Is there a bond in the 6fσ state of NH⁷⁺?

An electron in ℝ³ has H = −½Δ − 7/r_A − 1/r_B in atomic units, with A and B fixed R apart. In ξ = (r_A+r_B)/R and η = (r_B−r_A)/R, the level that becomes 6f in the united atom, 6fσ, has axial angular momentum m = 0, 2 nodes in ξ and 3 nodes in η. With its energy E(R), does W = E + 7/R have a well, or dip under its limit at infinite R?

Bounds are rounded outwards (lower ones down, upper ones up), with distances after "good to" rounded up. The percentage and the limit on t come from the printed numbers, and are rounded down.

3sσ, 4pσ, 5dσ and 6fσ never cross, so at large R they end at −49/18 (n = 3 on A), −49/32 (n = 4 on A), −49/50 (n = 5 on A) and −49/72 (n = 6 on A), 6fσ with parabolic numbers n₁ = 2, n₂ = 3. There W ≈ −49/72 + 6/R − 9/(7R²) + 522/(49R³) (uncertified), which repels at long range through the charges 1 and 6 of the fragments.

With E = −2p²/R², 2r_Ar_B(H−E) is the sum of X = −∂(ξ²−1)∂ + p²(ξ²−1) − 8Rξ on ξ > 1 and Y = −∂(1−η²)∂ + p²(1−η²) − 6Rη on |η| < 1. X's third eigenvalue α and Y's fourth β grow with p and cancel at the level, so 6fσ lies above a trial energy exactly when α + β > 0 there. On Laguerre and Legendre series, X and Y are diagonal plus a sum of squares. Dropping the squares beyond a cut gives exact floors under α and β, and zeroing the coefficients beyond it gives ceilings. At R = 51.3, cuts at N Laguerre and L Legendre terms give:
N | L | W ≥ | W ≤ | above −49/72?
4 | 15 | −1.442 | −0.388 | undecided
4 | 17 | −1.017 | −0.453 | undecided
4 | 19 | −0.818 | −0.503 | undecided
4 | 21 | −0.612 | −0.537 | yes
4 | 24 | −0.577 | −0.559 | yes
4 | 27 | −0.565 | −0.563 | yes

By the virial theorem the product RE falls as R grows, with slope −⟨−½Δ⟩. So a floor under E at R keeps W ≥ −49/72 inwards as far as (RE + 7)/(−49/72). From R = 60:
E(60) ≥ −0.698, so RW ≥ 60×(−0.698) + 7 = −34.88, good to 51.3.
E(51.3) ≥ −0.701, so RW ≥ 51.3×(−0.701) + 7 = −28.9613, good to 42.6.
E(42.6) ≥ −0.705, so RW ≥ 42.6×(−0.705) + 7 = −23.033, good to 33.9.
E(33.9) ≥ −0.711, so RW ≥ 33.9×(−0.711) + 7 = −17.1029, good to 25.2.
E(25.2) ≥ −0.722, so RW ≥ 25.2×(−0.722) + 7 = −11.1944, good to 16.5.
E(16.5) ≥ −0.744, so RW ≥ 16.5×(−0.744) + 7 = −5.276, good to 7.8.
E(7.8) ≥ −0.809, so RW ≥ 7.8×(−0.809) + 7 = 0.6898, which isn't negative.
These 7 steps (50 ms) prove W ≥ −49/72 for all R ≤ 60. They exclude neither a well above −49/72 nor one beyond 60. The 6/R alone would allow steps of 6/(49/72) ≈ 8.82; the first is 8.7, and the shortest but the last 8.7.

At R = 51.3, E ≤ −0.7004 lies at least 0.0198 under −49/72, which is at least 14.5% of the repulsion 7/51.3. Multiplying both charges by t and dividing R by t multiplies E by t² and the repulsion by t³, so 6fσ would dip under its limit for t < 0.145.